Ground-state bootstrap of a Kerr oscillator and one linear mode with one- and two-photon driving

Bosonic modes a and b have, with no cut-off on the number of quanta,
  H = a†²a² − a†a − 0.25(a†² + a²) + 4b†b + 0.5(b† + b) − 0.25(a†b + b†a).
Bound its lowest eigenvalue E₀ on both sides.

Bounds, including derived ones, are rounded outwards (lower ones down, upper ones up). Widths, growth factors and percentages come from the printed numbers.

Means are taken in a ground state, averaged over complex conjugation, so they are real. The equations of motion are
  [a, H] = 2a†a² − 0.5a† − a − 0.25b
  [b, H] = −0.25a + 4b + 0.5
Stationarity, ⟨[O, H]⟩ = 0, gives
  O = a: 2⟨a†a²⟩ − 1.5⟨a⟩ − 0.25⟨b⟩ = 0
  O = b: −0.25⟨a⟩ + 4⟨b⟩ + 0.5 = 0
  O = a²: 4⟨a†a³⟩ − ⟨a†a⟩ − 0.5⟨ab⟩ − 0.5 = 0
  O = a†b: −2⟨a†b†a²⟩ − 0.25⟨a†a⟩ + 0.5⟨ab⟩ + 5⟨b†a⟩ + 0.25⟨b†b⟩ + 0.5⟨a⟩ = 0
  O = ab: 2⟨a†a²b⟩ − 0.25⟨a²⟩ + 3⟨ab⟩ − 0.5⟨b†a⟩ − 0.25⟨b²⟩ + 0.5⟨a⟩ = 0
No operator lowers the ground energy, so ⟨O†[H, O]⟩ ≥ 0:
  O = a: −2⟨a†²a²⟩ + 0.5⟨a²⟩ + ⟨a†a⟩ + 0.25⟨b†a⟩ ≥ 0
  O = a†: 2⟨a†²a²⟩ − 0.5⟨a²⟩ + 3⟨a†a⟩ − 0.25⟨b†a⟩ − 1 ≥ 0
  O = b: 0.25⟨b†a⟩ − 4⟨b†b⟩ − 0.5⟨b⟩ ≥ 0
  O = b†: −0.25⟨b†a⟩ + 4⟨b†b⟩ + 0.5⟨b⟩ + 4 ≥ 0
  O = a†a: ⟨a²⟩ + 0.25⟨b†a⟩ ≥ 0
  O = a†b: 2⟨a†²b†a²b⟩ + 0.25⟨a†b†a²⟩ − 0.5⟨b†a²b⟩ − ⟨a†b†ab⟩ − 0.25⟨b†²ab⟩ − 0.5⟨a†ab⟩ + 0.25⟨b†a⟩ − 5⟨b†b⟩ − 0.5⟨b⟩ ≥ 0

For a short certificate, H equals −1.33 + v†Gv, where the positive pivots of G's Gaussian elimination show that it is a sum of squares:
  v = (a², b, a†a, a, a†, 1), G = [0.38, 0, 0, 0.0077, 0, −0.248; 0, 4, 0, −0.25, 0, 0.5; 0, 0, 0.62, −0.0335, 0.0258, −0.822; 0.0077, −0.25, −0.0335, 0.02134, −0.002, 0.0083; 0, 0, 0.0258, −0.002, 0.00266, −0.0341; −0.248, 0.5, −0.822, 0.0083, −0.0341, 1.32734], pivots ≈ 0.38, 4.0, 0.62, 0.0037, 0.0015, 0.013
So E₀ ≥ −1.33. With squares only, the optimum has ⟨(a†a − 1)(a†a − 2)⟩ = −0.0079, which no whole number of quanta allows. Imposing (a†a − 1)(a†a − 2) ≥ 0 and (a†a − 2)(a†a − 3) ≥ 0, chosen near the mean number of quanta that diagonalization gives, closes 0.68% of its distance from the best upper bound found below.

By themselves, squares O†O with O above weight 2 add nothing, since their leading terms can't cancel. They count in the rows that impose both ⟨O†O⟩ ≥ 0 and ⟨O†[H, O]⟩ ≥ 0, which do not use the products. The weights are 1 for a and 2 for b. The table has the least and greatest ⟨H⟩ that the constraints allow, for all O up to a weight, from exactly checked semidefinite duals. The width between them is relative to 0.483, the best upper bound's gain over the best coherent state, whose energy is about −0.692.

constraints | free moments | lower | upper | width | seconds
squares only | 16 | −1.19084 | none | — | 0.02
squares and such products | 16 | −1.19073 | none | — | 0.02
both, weight 2 | 14 | −1.19084 | −0.252 | 1.9 | 0.04
both, weight 3 | 33 | −1.17504 | −1.087 | 0.18 | 0.1
both, weight 4 | 60 | −1.174568396 | −1.174568395 | 2.1×10⁻⁹ | 0.7

A trial state with 30 oscillator states a mode gives E₀ ≤ −1.174568395. With constraints left out at weight 3, each bound's distance from the opposite end of the best interval, [−1.174568396, −1.174568395], grows by the factor in brackets:

restriction | lower | upper
O above weight 2 only annihilates | −1.1803 (×12) | −0.487 (×7.9)
O above weight 2 has at most one creation operator | −1.17520 (×1.3) | −1.069 (×1.2)
no O above weight 2 mixes modes | −1.1783 (×7.9) | −0.894 (×3.2)
⟨O†[H, O]⟩ ≥ 0 only to weight 2, stationarity kept | −1.1783 (×7.9) | −0.681 (×5.6)
⟨O†O⟩ only to weight 2 | −1.1803 (×12) | −0.827 (×4.0)

With ⟨H⟩ at most the trial state's energy, the constraints bound other means, beside uncertified values.

mean of | certified at weight 3 | an optimum with squares only
a†a | [1.0472, 1.0511] | 1.13
b†b | [0.02097, 0.02112] | 0.023
a†²a² | [0.1525, 0.1565] | 0.25
a† + a | [−0.347, −0.330] | −0.41
a†² + a² | [0.7624, 0.7655] | 0.87
a†b + b†a | [0.1488, 0.1511] | 0.19
a†b† + ab | [0.0899, 0.0921] | 0.11
a†b†ab | [0.01938, 0.01953] | not fixed

The best coherent state, rounded to a = −0.9 and b = −0.2, gives E₀ ≤ −0.688. On the Fock states |0, 1⟩, |1, 0⟩, |1, 1⟩, |2, 0⟩, |3, 0⟩,
  H = [4, −0.25, 0, 0, 0; −0.25, −1, 0.5, 0, −0.25√6; 0, 0.5, 3, −0.25√2, 0; 0, 0, −0.25√2, 0, 0; 0, −0.25√6, 0, 0, 3],
and the vector (0.05, 1, −0.12, −0.04, 0.15) gives E₀ ≤ −1.163. The ratio ⟨a†²a²⟩/⟨a†a⟩² is in [0.1380, 0.1428], so the number distribution is narrower than Poisson's. The covariance of a†a and b†b is negative, in [−0.00282, −0.00242].